Hydrogen in a spherical cavity with a harmonic potential: local-energy bounds

In atomic units, H = −½∇² − 1/r + 0.00125r² acts in the 3D continuum region r < 10, with ψ = 0 at r = 10. Bound E, the lowest level with ℓ = 2, from both sides. Levels are counted within that sector.

Bounds, including intermediate ones, are rounded outwards (lower ones down, upper ones up). Gaps and shortfalls come from the printed numbers.

The term 0.00125r² is at least 0. Removing the wall at r = 10 lowers every level, to the Coulomb level n = 2 + 1 = 3, so E ≥ −1²/(2·3²) ≥ −0.05556. A share 0.58 of the kinetic energy holds −1/r above its level n = 3, −(1/18)/0.58. The other 0.42 sees the empty cavity, whose lowest level exceeds 0.166, so E ≥ 0.42·0.166 − (1/18)/0.58 ≥ −0.02607. The tangent 1/r ≤ (75/32)/r² + 8/75 turns the empty cavity's Bessel order 5/2 into 5/4. That function's first positive zero exceeds 4.165, so E ≥ 4.165²/200 − 8/75 ≥ −0.01994.

Put r = 10x and write the radial function as r² f(x). On 0 < x < 1,
  Hf = [−x f″ − 6f′ − (20 − 25x³)f]/(200x).
The boundary condition is f(1) = 0. If f > 0 inside, E lies between the extremes of the local energy e = Hf/f (Barta). For e to stay finite, f needs f′(0) = −(10/3)f(0) (the cusp) and f″(1) = −6f′(1).

For f = a₀ + a₁x + a₂x² + a₃x³ that means 10a₀ + 3a₁ = 0, a₀ + a₁ + a₂ + a₃ = 0 and 3a₁ + 7a₂ + 12a₃ = 0, so f = 15 − 50x + 54x² − 19x³ = (1 − x)(15 − 35x + 19x²). It has a zero between 0 and 3/4, since f(3/4) = −9/64, and gives no bound.

Degree 5 allows:
  f = (1 − x)(21 − 49x + 43x² − 16x³ + 2x⁴) = 21 − 70x + 92x² − 59x³ + 18x⁴ − 2x⁵,
  f′ = −70 + 184x − 177x² + 72x³ − 10x⁴,
  f″ = 184 − 354x + 216x² − 40x³,
  200x·Hf = 112x − 424x² + 1057x³ − 2010x⁴ + 2340x⁵ − 1475x⁶ + 450x⁷ − 50x⁸,
  e = (112 − 312x + 745x² − 1265x³ + 1075x⁴ − 400x⁵ + 50x⁶)/(4200 − 9800x + 8600x² − 3200x³ + 400x⁴).
Expand both polynomials in x^j(1 − x)^(6 − j):
j | numerator | denominator | ratio
0 | 112 | 4200 | 0.0267
1 | 360 | 15400 | 0.0234
2 | 865 | 22600 | 0.0383
3 | 835 | 17200 | 0.0485
4 | 310 | 7400 | 0.0419
5 | 47 | 1800 | 0.0261
6 | 5 | 200 | 0.0250
The denominators are positive, so f has no other zero and e is a weighted mean of the ratios. Rows 1 and 3, rounded outwards, prove 0.0233 ≤ E ≤ 0.0486. Subdivision sharpens that to 0.0250 ≤ E ≤ 0.0394, with e least at x = 1.

Degree 9 does better:
  f = (1 − x)(693 − 1617x + 1324x² − 436x³ + 486x⁴ − 972x⁵ + 833x⁶ − 331x⁷ + 52x⁸) = 693 − 2310x + 2941x² − 1760x³ + 922x⁴ − 1458x⁵ + 1805x⁶ − 1164x⁷ + 383x⁸ − 52x⁹,
  f′ = −2310 + 5882x − 5280x² + 3688x³ − 7290x⁴ + 10830x⁵ − 8148x⁶ + 3064x⁷ − 468x⁸,
  f″ = 5882 − 10560x + 11064x² − 29160x³ + 54150x⁴ − 48888x⁵ + 21448x⁶ − 3744x⁷,
  200x·Hf = 5026x − 16580x² + 19333x³ − 3290x⁴ − 16445x⁵ + 17676x⁶ + 6498x⁷ − 37558x⁸ + 46165x⁹ − 29100x¹⁰ + 9575x¹¹ − 1300x¹²,
  e = (5026 − 11554x + 7779x² + 4489x³ − 11956x⁴ + 5720x⁵ + 12218x⁶ − 25340x⁷ + 20825x⁸ − 8275x⁹ + 1300x¹⁰)/(138600 − 323400x + 264800x² − 87200x³ + 97200x⁴ − 194400x⁵ + 166600x⁶ − 66200x⁷ + 10400x⁸).
Expand both polynomials in x^j(1 − x)^(10 − j):
j | numerator | denominator | ratio
0 | 5026 | 138600 | 0.036263
1 | 38706 | 1062600 | 0.036426
2 | 129963 | 3591200 | 0.036189
3 | 253897 | 7020800 | 0.036164
4 | 322203 | 8841600 | 0.036442
5 | 274625 | 7565200 | 0.036301
6 | 162779 | 4494200 | 0.036220
7 | 66935 | 1843400 | 0.036311
8 | 18280 | 503200 | 0.036328
9 | 3020 | 83200 | 0.036298
10 | 232 | 6400 | 0.036250
Rows 3 and 4, rounded outwards, prove 0.036163 ≤ E ≤ 0.036442. Subdivision sharpens that to 0.036250 ≤ E ≤ 0.036312, with e least at x = 1.

The next level in the sector is Δ ≈ 0.213 higher. Polynomials fitted to flatten e about a numerical solution's energy, checked exactly, give:
degree | lower | upper | gap/Δ | seconds
5 | 0.029 | 0.043 | 0.066 | 0.008
7 | 0.0355 | 0.0371 | 0.0075 | 0.01
9 | 0.036279 | 0.036302 | 1.1e-4 | 0.02
11 | 0.03628991 | 0.03629065 | 3.5e-6 | 0.02
14 | 0.0362902788 | 0.0362902828 | 1.9e-8 | 0.03

At E ≈ 0.03629 the eigenfunction's series begins 1 − 3.33x + 4.24x² − 2.53x³ + 1.24x⁴ − 1.80x⁵, and f/693 begins 1 − 3.33x + 4.24x² − 2.54x³ + 1.33x⁴ − 2.10x⁵. The printed f of degree 9 has ⟨r⟩ ≈ 5.536, against 5.536 for the eigenfunction (both uncertified). Its bounds are 2.9e-4 Δ apart, while its mean energy agrees with E to 1e-8 Δ. The comparison bounds fall short of the best upper bound by 0.43 Δ (free atom), 0.29 Δ (shared kinetic energy) and 0.26 Δ (inverse-square tangent).

The sector's lowest level of H + g/r is concave in g, with slope ⟨1/r⟩. Local-energy bounds put it above 0.05588 at g = 0.1, above 0.01631 at g = −0.1 and below 0.03630 at g = 0. The two chords give 0.1958 ≤ ⟨1/r⟩ ≤ 0.1999.